A particle in a convex heptagon

The vertices are A(0, 0), B(3, 0), C(4, 1), D(4, 2), E(3, 4), F(1, 4) and G(0, 1). Bound the lowest eigenvalue λ of the continuum −∇² with hard walls.

Bounds are rounded outwards (lower ones down, upper ones up), and mean energies are rounded up. Gaps and errors come from the printed bounds.

Each side has a linear function d that vanishes on it, and a point's distance from it is d/|∇d|.

side | function | length | value at (2, 2) | length/distance
AB | d₁ = y | 3 | 2 | 3/2
BC | d₂ = y + 3 − x | √2 | 3 | 2/3
CD | d₃ = 4 − x | 1 | 2 | 1/2
DE | d₄ = 10 − 2x − y | √5 | 4 | 5/4
EF | d₅ = 4 − y | 2 | 2 | 1
FG | d₆ = 3x + 1 − y | √10 | 5 | 2
GA | d₇ = x | 1 | 2 | 1/2

The area is S = 13, the perimeter P = 13.8126, and the last column adds up to Q = 7.4167. As 5d₁ + 3d₄ + 2d₆ = 32, the inradius is R ≤ 32/(5 + 3√5 + 2√10) ≤ 1.775. With j = 2.4048255… the first zero of J₀, the classical inequalities for convex regions give:

name | inequality | bound
Hersch | λ ≥ (π/2R)² | 0.7831
Makai | λ ≥ (πP/4S)² | 0.6963
Faber–Krahn | λ ≥ πj²/S | 1.397
Pólya–Szegő | λ ≤ j²Q/2S | 1.650
Pólya | λ ≤ (πP/2S)² | 2.786

Next, |∇ψ|² = (1/10)(∂xψ + 3∂yψ)² + (1/10)(3∂xψ − ∂yψ)². The longest chords in these directions are (4/3)×(1, 3) (between E and (5/3, 0)) and (6/5)×(3, −1) (between C and (2/5, 11/5)). On a chord t×v, the squared derivative along v costs at least π²/t², so λ ≥ π²(9/160 + 5/72) ≥ 1.240.

Barta's bound is the infimum of −∇²φ/φ for a positive φ. With φ = d₁^0.8 d₂^0.3 d₃^0.6 d₄^0.4 d₅^0.8 d₆^0.7 d₇^0.3 that ratio is

0.16/d₁² + 0.42/d₂² + 0.24/d₃² + 1.2/d₄² + 0.16/d₅² + 2.1/d₆² + 0.21/d₇² − 0.48/(d₁d₂) + 0.64/(d₁d₄) + 1.28/(d₁d₅) + 1.12/(d₁d₆) − 0.36/(d₂d₃) − 0.24/(d₂d₄) + 0.48/(d₂d₅) + 1.68/(d₂d₆) + 0.18/(d₂d₇) − 0.96/(d₃d₄) + 2.52/(d₃d₆) + 0.36/(d₃d₇) − 0.64/(d₄d₅) + 2.8/(d₄d₆) + 0.48/(d₄d₇) − 1.12/(d₅d₆) − 1.26/(d₆d₇).

Exact Bernstein coefficients on 12 triangles show it to be at least 1.05. At (2.3, 2), where d = (2, 2.7, 1.7, 3.4, 2, 5.9, 2.3), it is 1.060. This bound is below Faber–Krahn's.

Crouzeix–Raviart elements prove λ₂ ≥ 3.44, so Temple's bound is mean − variance/(3.44 − mean). The trial states are d₁d₂d₃d₄d₅d₆d₇ times a polynomial. The mean energy and variance below belong to the polynomial that is best for Temple, and Rayleigh's upper bound has its own.

degree | terms | mean | variance | Temple | Rayleigh | gap/Rayleigh | time
0 | 1 | 1.662 | 1.426 | 0.859 | 1.662 | 48% | 5 ms
1 | 3 | 1.667 | 1.307 | 0.929 | 1.620 | 43% | 6 ms
2 | 6 | 1.633 | 1.092 | 1.028 | 1.537 | 33% | 8 ms
4 | 15 | 1.7312 | 0.8992 | 1.204 | 1.510 | 20% | 10 ms
6 | 28 | 1.8003 | 0.824 | 1.297 | 1.503 | 14% | 20 ms
8 | 45 | 1.821 | 0.775 | 1.342 | 1.4996 | 11% | 30 ms

Lehmann–Goerisch with 796 quintic finite-element functions gives 1.497607 ≤ λ ≤ 1.497611. Measured from the latter, Temple's error at degree 8 is about 78 times Rayleigh's. At G, with 161.6°, ψ grows as r^1.11, but these polynomials as r².